Which excitation classes a density-matrix bound needs: 1,2,4-triazine (C₃H₃N₃) with C2–H2 at 2.2 Å, (8e, 8o)

The model geometry is planar Cs, with these bond lengths in Å: C1–C2 1.40; C1–N3 1.32; C2–N1 1.32; N1–N2 1.30; C3–N2 1.32; C3–N3 1.33; C1–H1 1.08; C2–H2 1.08; C3–H3 1.08. Angles: N3–C1–C2 120°, N1–C2–C1 121°, C3–N3–C1 115°, H1–C1–C2 123°, H2–C2–C1 123°, H3–C3–N3 117°. From there C2–H2 is set to 2.2 Å, the pieces moving rigidly. H is the Coulomb Hamiltonian of 8 electrons in the 8 natural orbitals of a ¹A′ CASSCF/6-31G solution, with 17 inner orbitals (17 a′) kept full. This finite model is defined by its integrals in double precision, and its lower bounds say nothing about the continuum.

Orbitals (Cs labels; main atomic weights):
1 (a″): π(C–C, C–N, N–N); N3 2p 21%, C3 2p 18%, C1 2p 17%
2 (a″): π(C–C, N–N, C–N); N2 2p 37%, C1 2p 30%, C3 2p 12%
3 (a″): π(C2–N1, C3–N3); N1 2p 33%, N3 2p 25%, C2 2p 24%
4 (a′): σ(C2–H2); H2 1s 48%, C2 2p 36%
5 (a′): σ*(C2–H2); H2 1s 51%, C2 2p 32%
6 (a″): π*(C–N, N–N); N1 2p 36%, N3 2p 27%, C1 2p 12%
7 (a″): π*(C1–C2, C3–N2); C3 2p 31%, C2 2p 26%, C1 2p 21%
8 (a″): π*(C–C, C–N, N–N); C1 2p 20%, N3 2p 20%, C3 2p 18%

The determinant Φ with occupations |22220000⟩ lies at −278.2744 hartree. E is H's lowest singlet eigenvalue, in millihartree (mEh) from there, and −E will be called the correlation energy. If operators are sorted by whether each index is filled or empty in Φ, which classes tighten the lower bound?

Energy bounds are rounded outwards (lower ones down, upper ones up). The gaps and percentages that follow come from the printed numbers.

⟨H⟩ is linear in the one- and two-electron density matrices (the moments), so its minimum under conditions that every state obeys is a lower bound, here certified in interval arithmetic. The minimizing moments are called the optimum. With annihilators a, occupations n = a†a and their total N, ⟨B†B⟩ ≥ 0 for any linear combination B of monomials aa (D), a†a† (Q) or a†a (G). For aaa (T1) or a†aa (T2), the three-electron terms cancel in ⟨B†B + BB†⟩ ≥ 0. The moments are spin-invariant, and obey the sum rules ⟨X(N − 8)⟩ = ⟨XS_z⟩ = 0 for X = 1 or a†a.

Full CI (924 ¹A′ functions) gives a state Ψ with the leading weights |22220000⟩ 0.721, |22202000⟩ 0.134, |21120110⟩ 0.018, |22020200⟩ 0.016, |20220020⟩ 0.013, |12120101⟩ 0.011 and occupations 1.949, 1.881, 1.878, 1.677, 0.323, 0.126, 0.116, 0.049. Ψ proves E ≤ −180.147 and is numerically exact, so a lower bound's gap to that is its own slack. DQG gives E ≥ −202.3 in 0.2 s, a gap of 22.153 mEh, or 12% of the correlation energy.

Write o for an annihilator on the filled orbitals 1, 2, 3 and 4, and v for one on the empty 5, 6, 7 and 8. The column Φ has ⟨B†B⟩, or ⟨B†B + BB†⟩, in Φ for a monomial B on distinct spin orbitals. Moments are uncertified. Barring one class of monomials from the B of DQG gives:
class | monomials | Φ | E ≥ without it | factor on the gap
oo (D) | C(8,2) = 28 | 1 | −208.2 | ×1.27
ov (D) | 8×8 = 64 | 0 | −206.2 | ×1.18
vv (D) | C(8,2) = 28 | 0 | −208.4 | ×1.28
o†o† (Q) | C(8,2) = 28 | 0 | −206.1 | ×1.17
o†v† (Q) | 8×8 = 64 | 0 | −205.1 | ×1.13
v†v† (Q) | C(8,2) = 28 | 1 | −206.0 | ×1.17
o†o (G) | 8×8 = 64 | 0 | −677 | ×22.4
o†v (G) | 8×8 = 64 | 0 | −484 | ×13.7
v†o (G) | 8×8 = 64 | 1 | −444 | ×11.9
v†v (G) | 8×8 = 64 | 0 | −722 | ×24.5

Without vv, the optimum violates D, for example on orbitals 4 [σ(C2–H2)], 5 [σ*(C2–H2)] and 7 [π*(C1–C2, C3–N2)]. Take B₁ = a₄↓a₄↑, B₂ = a₅↓a₅↑ and B₃ = a₇↓a₇↑.
rounded mean of | Ψ | optimum
B₁†B₁ = n₄↑n₄↓ | 0.833 | 0.834
B₂†B₂ = n₅↑n₅↓ | 0.156 | 0.156
B₃†B₃ = n₇↑n₇↓ | 0.029 | 0.032
B₁†B₂ = a†₄↑a†₄↓a₅↓a₅↑ | −0.360 | −0.361
B₁†B₃ = a†₄↑a†₄↓a₇↓a₇↑ | −0.004 | −0.011
B₂†B₃ = a†₅↑a†₅↓a₇↓a₇↑ | 0.002 | −0.028
For B = B₁ + 2B₂ + B₃, the last column gives ⟨B†B⟩ = 0.834 + 4×0.156 + 0.032 − 4×0.361 − 2×0.011 − 4×0.028 = −0.088, against 0.046 in Ψ.

Without o†o†, the optimum violates Q, for example on orbitals 2 [π(C–C, N–N, C–N)], 4 [σ(C2–H2)] and 5 [σ*(C2–H2)]. Take B₁ = a†₅↑a†₅↓, B₂ = a†₄↑a†₄↓ and B₃ = a†₂↑a†₂↓.
rounded mean of | Ψ | optimum
B₁†B₁ = (1−n₅↑)(1−n₅↓) = 1 − n₅↑ − n₅↓ + n₅↑n₅↓ | 0.833 | 0.832
B₂†B₂ = (1−n₄↑)(1−n₄↓) = 1 − n₄↑ − n₄↓ + n₄↑n₄↓ | 0.156 | 0.156
B₃†B₃ = (1−n₂↑)(1−n₂↓) = 1 − n₂↑ − n₂↓ + n₂↑n₂↓ | 0.032 | 0.034
B₁†B₂ = a₅↓a₅↑a†₄↑a†₄↓ = a†₄↑a†₄↓a₅↓a₅↑ | −0.360 | −0.361
B₁†B₃ = a₅↓a₅↑a†₂↑a†₂↓ = a†₂↑a†₂↓a₅↓a₅↑ | −0.002 | 0.004
B₂†B₃ = a₄↓a₄↑a†₂↑a†₂↓ = a†₂↑a†₂↓a₄↓a₄↑ | 0.001 | −0.027
For B = B₁ + 2B₂ + B₃, the last column gives ⟨B†B⟩ = 0.832 + 4×0.156 + 0.034 − 4×0.361 + 2×0.004 − 4×0.027 = −0.054, against 0.049 in Ψ.

Without v†v, the optimum violates G, for example on orbitals 2 [π(C–C, N–N, C–N)], 5 [σ*(C2–H2)] and 6 [π*(C–N, N–N)]. Take B₁ = a†₆↑a₅↓ and B₂ = a†₂↑a₅↓.
rounded mean of | Ψ | optimum
B₁†B₁ = n₅↓(1−n₆↑) = n₅↓ − n₅↓n₆↑ | 0.150 | 0.228
B₂†B₂ = (1−n₂↑)n₅↓ = n₅↓ − n₂↑n₅↓ | 0.010 | 0.040
B₁†B₂ = −n₅↓a†₂↑a₆↑ | 0.000 | 0.289
In the last column the cross term's size exceeds the Cauchy–Schwarz limit √(0.228×0.040) = 0.095. For B = B₁ − B₂, ⟨B†B⟩ = 0.228 + 0.040 − 2×0.289 = −0.310, against 0.160 in Ψ.

Now add one three-index class to DQG. An eigenvalue is the least value of a condition's mean square over B with coefficients of norm 1, here at the DQG optimum (– if above −10⁻⁵).
class | monomials | Φ | eigenvalue | E ≥ | gap closed
ooo (T1) | C(8,3) = 56 | 1 | – | −202.3 | 0%
oov (T1) | C(8,2)×8 = 224 | 0 | −0.014 | −197.19 | 23%
ovv (T1) | 8×C(8,2) = 224 | 0 | −0.015 | −197.15 | 23%
vvv (T1) | C(8,3) = 56 | 1 | – | −202.3 | 0%
o†oo (T2) | 8×C(8,2) = 224 | 0 | −0.0059 | −202.2 | 0.5%
o†ov (T2) | 8×8×8 = 512 | 0 | −0.019 | −196.92 | 24%
o†vv (T2) | 8×C(8,2) = 224 | 1 | – | −202.3 | 0%
v†oo (T2) | 8×C(8,2) = 224 | 1 | – | −202.3 | 0%
v†ov (T2) | 8×8×8 = 512 | 0 | −0.019 | −196.50 | 26%
v†vv (T2) | 8×C(8,2) = 224 | 0 | −0.0049 | −202.2 | 0.5%

Within v†ov, the DQG optimum violates T2, for example on orbitals 2 [π(C–C, N–N, C–N)], 3 [π(C2–N1, C3–N3)], 7 [π*(C1–C2, C3–N2)] and 8 [π*(C–C, C–N, N–N)]. Take B₁ = a†₇↓a₈↑a₂↑ and B₂ = a†₇↓a₈↑a₃↑ (braces are anticommutators).
rounded mean of | Ψ | DQG
{B₁†, B₁} = n₂↑(1−n₇↓)n₈↑ + (1−n₂↑)n₇↓(1−n₈↑) = n₇↓ − n₂↑n₇↓ + n₂↑n₈↑ − n₇↓n₈↑ | 0.043 | 0.029
{B₂†, B₂} = n₃↑(1−n₇↓)n₈↑ + (1−n₃↑)n₇↓(1−n₈↑) | 0.020 | 0.005
{B₁†, B₂} = [(1−n₇↓)n₈↑ − n₇↓(1−n₈↑)]a†₂↑a₃↑ = −(n₇↓ − n₈↑)a†₂↑a₃↑ | −0.017 | −0.021
In the last column the cross term's size exceeds the Cauchy–Schwarz limit √(0.029×0.005) = 0.012. For B = B₁ + 2B₂, ⟨B†B + BB†⟩ = 0.029 + 4×0.005 − 4×0.021 = −0.035, against 0.055 in Ψ. Alone, this 2×2 block gains next to nothing.

Two classes in the same B also bring their cross terms. The best six of the 21 pairs within T1 or T2:
pair | their separate shares | E ≥ | gap closed
o†ov with v†ov | 24% and 26% | −192.32 | 45%
oov with ovv | 23% and 23% | −192.32 | 45%
o†ov with v†vv | 24% and 0.5% | −193.57 | 39%
o†oo with v†ov | 0.5% and 26% | −193.64 | 39%
o†vv with v†ov | 0% and 26% | −194.46 | 35%
ooo with ovv | 0% and 23% | −194.60 | 35%

Across o†ov and v†ov, the DQG optimum violates T2, for example on orbitals 1 [π(C–C, C–N, N–N)], 4 [σ(C2–H2)], 5 [σ*(C2–H2)] and 7 [π*(C1–C2, C3–N2)]. Take B₁ = a†₁↓a₅↑a₄↑ and B₂ = a†₇↓a₅↑a₄↑.
rounded mean of | Ψ | DQG
{B₁†, B₁} = (1−n₁↓)n₄↑n₅↑ + n₁↓(1−n₄↑)(1−n₅↑) = n₁↓ − n₁↓n₄↑ − n₁↓n₅↑ + n₄↑n₅↑ | 0.00271 | 0.00464
{B₂†, B₂} = n₄↑n₅↑(1−n₇↓) + (1−n₄↑)(1−n₅↑)n₇↓ | 0.00136 | 0.00009
{B₁†, B₂} = −[n₄↑n₅↑ − (1−n₄↑)(1−n₅↑)]a†₇↓a₁↓ = (1 − n₄↑ − n₅↑)a†₇↓a₁↓ | 0.00027 | 0.00117
In the last column the cross term's size exceeds the Cauchy–Schwarz limit √(0.00464×0.00009) = 0.00065. For B = B₁ − 3B₂, ⟨B†B + BB†⟩ = 0.00464 + 9×0.00009 − 6×0.00117 = −0.00157, against 0.01333 in Ψ. Alone, this 2×2 block gains next to nothing.

Across oov and ovv, the DQG optimum violates T1, for example on orbitals 3 [π(C2–N1, C3–N3)], 4 [σ(C2–H2)], 5 [σ*(C2–H2)] and 7 [π*(C1–C2, C3–N2)]. Take B₁ = a₇↓a₅↑a₄↑ and B₂ = a₅↓a₄↑a₃↑.
rounded mean of | Ψ | DQG
{B₁†, B₁} = n₄↑n₅↑n₇↓ + (1−n₄↑)(1−n₅↑)(1−n₇↓) = 1 − n₄↑ − n₅↑ − n₇↓ + n₄↑n₅↑ + n₄↑n₇↓ + n₅↑n₇↓ | 0.0049 | 0.0065
{B₂†, B₂} = n₃↑n₄↑n₅↓ + (1−n₃↑)(1−n₄↑)(1−n₅↓) | 0.0014 | 0.0005
{B₁†, B₂} = −[n₄↑ + (1−n₄↑)]a†₅↑a†₇↓a₅↓a₃↑ = −a†₅↑a†₇↓a₅↓a₃↑ | −0.0002 | 0.0027
In the last column the cross term's size exceeds the Cauchy–Schwarz limit √(0.0065×0.0005) = 0.0018. For B = B₁ − 2B₂, ⟨B†B + BB†⟩ = 0.0065 + 4×0.0005 − 4×0.0027 = −0.0023, against 0.0113 in Ψ. Alone, this 2×2 block gains next to nothing.

From the best pair, classes are added according to the eigenvalue that they expose at the last optimum.
added | eigenvalue | spin-adapted operators | E ≥ | gap over −E | DQG gap closed | seconds
o†ov, v†ov | −0.021 | 384 | −192.32 | 6.8% | 45% | 0.8
v†oo | −0.0067 | 472 | −189.72 | 5.3% | 57% | 1.2
v†vv | −0.0071 | 560 | −184.52 | 2.4% | 80% | 1.7
o†oo | −0.0029 | 648 | −182.50 | 1.3% | 89% | 2.7
o†vv | −0.00065 | 736 | −181.318 | 0.65% | 95% | 3.1
ooo, oov, ovv, vvv | not calculated | 960 | −181.316 | 0.65% | 95% | 3.5

With 40% of the operators, o†ov and v†ov bring 48% of what all of T1 and T2 bring.